Weighted clusters for the spin-1/2 XXZ model on the hyperhoneycomb lattice, J = (1, 1), Δ = 2

Spins 1/2 sit on the infinite hyperhoneycomb lattice (the three-coordinated net (10,3)-b). Its 3D cell has four sites (A1 to A4), and A2(0,1,0) is A2 shifted by (0,1,0) cells. Each cell's six bonds form two symmetry classes:
class 1, J₁ = 1: A1–A4, A2–A3 (making dimers)
class 2, J₂ = 1: A1–A2, A1–A2(0,1,0), A3–A4(0,0,−1), A3–A4(1,0,−1) (making chains)
H = Σ J (SˣᵢSˣⱼ + SʸᵢSʸⱼ + Δ SᶻᵢSᶻⱼ) counts each bond once, with Δ = 2 and ħ = 1. Bound the ground-state energy per site, e.

Bounds are rounded outwards (lower ones down, upper ones up). Unless stated otherwise, gaps and percentages come from the printed numbers.

Let t₁, t₂ be the means of ⟨SˣSˣ + SʸSʸ⟩ over each class and z₁, z₂ those of ⟨SᶻSᶻ⟩ over each class. Then e = 0.5 t₁ + t₂ + z₁ + 2z₂. One bond splits by its total Sᶻ, with levels −1, 0, 0.5. Term by term, e ≥ −(3/2) × 1 = −1.5000.

Any state bounds e from above. These repeat a unit along the given cell vectors, perhaps with commuting or disjoint gates on top, so that interval arithmetic can evaluate them on the infinite lattice.
optimized unit | repeated by | e ≤
four unentangled spins | (1,0,0) (0,1,0) (0,0,1) | −0.75 + 10⁻⁶
four spins with 6 commuting gates exp(−iθSᶻSᶻ), one a bond, in local axes | (1,0,0) (0,1,0) (0,0,1) | −0.8361
one 12-site cluster | (1,2,0) (1,1,−1) (1,−1,0) | −0.8110
one 16-site cluster joined by four 4-site gates | (1,3,−1) (1,0,0) (0,1,1) | −0.8399

For Anderson's cluster bound, spread one cell's total couplings, 2 for t₁, 4 for t₂, 4 for z₁ and 8 for z₂, over the matching terms in a cluster, to make an operator W. Averaged over its symmetry copies, ⟨W⟩ = 4e in the ground state, so e ≥ λ/4 for its lowest eigenvalue λ. The weights can be tuned, and other terms added with weights that cancel over equivalent places, since neither changes that average. These are six of 39 clusters tried with tuned weights, each the best trade-off of bound and simplicity in its size range, except IV, picked as a weaker contrast:
I, a class-2 bond with three of its four neighbours: A1, A2, A3, A4, A1(0,−1,0)
II, a class-2 bond with its four neighbours and one further site: A1, A2, A3, A4, A1(0,−1,0), A2(0,1,0), A3(0,1,0)
III, A1 with its three neighbours and four further sites: A1, A4, A2, A2(0,1,0), A3, A3(0,1,0), A1(0,1,0), A1(0,−1,0)
IV, a class-1 bond with its four neighbours and four further sites: A1, A4, A2, A2(0,1,0), A3(0,0,1), A3(−1,0,1), A1(0,1,0), A1(0,−1,0), A4(1,0,0), A4(−1,0,0)
V, A1 with its three neighbours and eight further sites: A1, A4, A2, A2(0,1,0), A3, A3(0,1,0), A3(0,0,1), A3(−1,0,1), A1(0,1,0), A1(0,−1,0), A4(1,0,0), A4(−1,0,0)
VI, a class-1 bond with its four neighbours and eight further sites: A1, A4, A2, A2(0,1,0), A3(0,0,1), A3(−1,0,1), A1(0,1,0), A1(0,−1,0), A4(1,0,0), A4(−1,0,0), A3, A2(0,0,1), A3(0,1,0), A2(−1,0,1)

The table has certified lower bounds on e, with the number of free weights in brackets. The gap is from a row's best bound to the best trial state's energy, relative to that energy's magnitude, 0.8399.
cluster | sites | bonds by class | equal weights | tuned weights | added pair terms | added four-site terms | gap | seconds
I | 5 | 2+2 | −0.9347 | −0.8989 (4) | −0.8849 (8) | −0.8849 (13) | 5.4% | 0.1
II | 7 | 3+3 | −0.9089 | −0.8773 (8) | −0.8683 (24) | −0.8683 (158) | 3.4% | 0.7
III | 8 | 3+4 | −0.8951 | −0.8672 (4) | −0.8636 (12) | −0.8632 (78) | 2.8% | 0.7
IV | 10 | 1+8 | −1.0392 | −0.8725 (2) | −0.8556 (4) | −0.8556 (6) | 1.9% | 1
V | 12 | 3+8 | −0.9228 | −0.8514 (8) | −0.8444 (30) | not run | 0.54% | 5
VI | 14 | 5+8 | −0.8863 | −0.8471 (4) | −0.8436 (12) | not run | 0.44% | 9
On VI, tuned weights close 84% of the gap from −0.8863 and added pair terms 7.5%.

Number the sites of V from 1 to 12. Each row's terms share its weight evenly.
for | terms | equal weight | mean in a ground state of that W | tuned weight
t₁ | 1–2 | 2/3 | −0.225 | 1.1
t₁ | 3–5, 4–6 | 4/3 | −0.272 | 0.9
t₂ | 1–3, 1–4 | 1 | −0.088 | 1.9
t₂ | 2–7, 2–8 | 1 | −0.119 | 1.1
t₂ | 3–10, 4–9 | 1 | −0.176 | 0.9
t₂ | 7–11, 8–12 | 1 | −0.375 | 0.1
z₁ | 1–2 | 4/3 | −0.223 | 3.7
z₁ | 3–5, 4–6 | 8/3 | −0.227 | 0.3
z₂ | 1–3, 1–4 | 2 | −0.167 | 6.6
z₂ | 2–7, 2–8 | 2 | −0.150 | 1.2
z₂ | 3–10, 4–9 | 2 | −0.201 | 0.2
z₂ | 7–11, 8–12 | 2 | −0.240 | 0
Equal weights let t₂ be −0.375 on 7–11 but −0.088 on the equivalent 1–3. Tuning gives these two terms the weights 0.050 and 0.95, and both means become −0.139 in a mixture of the tuned W's lowest states. For total Sᶻ = 0, 1, 2, 3, 4, W's lowest levels are −3.3817, −3.4065, −3.4049, −3.4016, −2.7819, and no other sector goes below the least of them. With these rounded weights, interval Cholesky factorization proves W ≥ −3.4066, so e ≥ −0.8517. The table's −0.8514 comes from a separate certificate, with the weights tuned to seven decimals.

That optimum still tells apart operators that the lattice makes equivalent. Added terms equalize the sets (a), (b) and (c) in turn, each the best of up to four tried, using seven of the 22 further free weights.
set | added terms | mean just before its turn | weight
(a) | Sᶻ₃Sᶻ₁₁, Sᶻ₃Sᶻ₁₂, Sᶻ₄Sᶻ₁₁, Sᶻ₄Sᶻ₁₂ | 0.178 | −0.65
(a) | Sᶻ₇Sᶻ₉, Sᶻ₈Sᶻ₉, Sᶻ₇Sᶻ₁₀, Sᶻ₈Sᶻ₁₀ | 0.207 | 0.65
(b) | SˣSˣ + SʸSʸ on 1–9, 1–10 | 0.025 | −0.18
(b) | SˣSˣ + SʸSʸ on 2–11, 2–12 | 0.034 | −0.08
(b) | SˣSˣ + SʸSʸ on 3–4 | 0.029 | 0.06
(b) | SˣSˣ + SʸSʸ on 7–8 | 0.050 | 0.2
(c) | Sᶻ₁Sᶻ₅, Sᶻ₁Sᶻ₆ | 0.196 | −0.78
(c) | Sᶻ₁Sᶻ₇, Sᶻ₁Sᶻ₈ | 0.196 | −0.11
(c) | Sᶻ₂Sᶻ₃, Sᶻ₂Sᶻ₄ | 0.195 | −0.84
(c) | Sᶻ₆Sᶻ₉, Sᶻ₅Sᶻ₁₀ | 0.205 | 1.73
The twelve earlier weights are now 1.01, 0.99, 2.29, 1, 0.57, 0.14, 2.81, 1.19, 4.58, 1.18, 2.68, −0.44. With this rounding, W ≥ −3.3870, so e ≥ −0.8468, a gain of 0.0049. With unrounded weights, the three steps bring 56%, 19% and 25% of the gain. The table's −0.8444 comes from a separate certificate, with all 30 free weights tuned to seven decimals.

The best lower bound is the table's entry for VI with added pair terms, whose certificate isn't printed. So −0.8436 ≤ e ≤ −0.8399, which is 0.0899 to 0.0936 below the unentangled state's −0.75. Quantum Monte Carlo on 1024 sites at temperature 1/40 gives an uncertified −0.8407 ± 0.0001.
uncertified mean | optimum of cluster VI | best trial state | difference × coefficient in e
t₁ | −0.1266 | −0.1152 | 0.0057
t₂ | −0.1265 | −0.1148 | 0.0117
z₁ | −0.2180 | −0.2226 | −0.0046
z₂ | −0.2179 | −0.2224 | −0.0090
The last column adds up to 0.0038, which differs from cluster VI's gap of 0.0037 owing to rounding.

Retuning cluster V, without added terms, at other values of Δ gives these bounds, beside its uncertified means:
Δ | e ≥ | t₁ | t₂ | z₁ | z₂
0.5 | −0.5034 | −0.30 | −0.29 | −0.09 | −0.09
1 | −0.5806 | −0.26 | −0.26 | −0.13 | −0.13
1.5 | −0.7007 | −0.19 | −0.19 | −0.19 | −0.18
2.5 | −1.0170 | −0.11 | −0.11 | −0.23 | −0.23
3 | −1.1903 | −0.09 | −0.09 | −0.23 | −0.23
4 | −1.5482 | −0.07 | −0.07 | −0.24 | −0.24
Used as a trial state at another Δ, the original ground state has energy e + (0.5 z₁ + z₂)(Δ − 2), which can't be below that row's bound. Since e ≤ −0.8399, Δ = 3 gives 0.5 z₁ + z₂ ≥ (−1.1903 + 0.8399)/1 ≥ −0.351 and Δ = 1.5 gives 0.5 z₁ + z₂ ≤ (−0.7007 + 0.8399)/(−0.5) ≤ −0.278.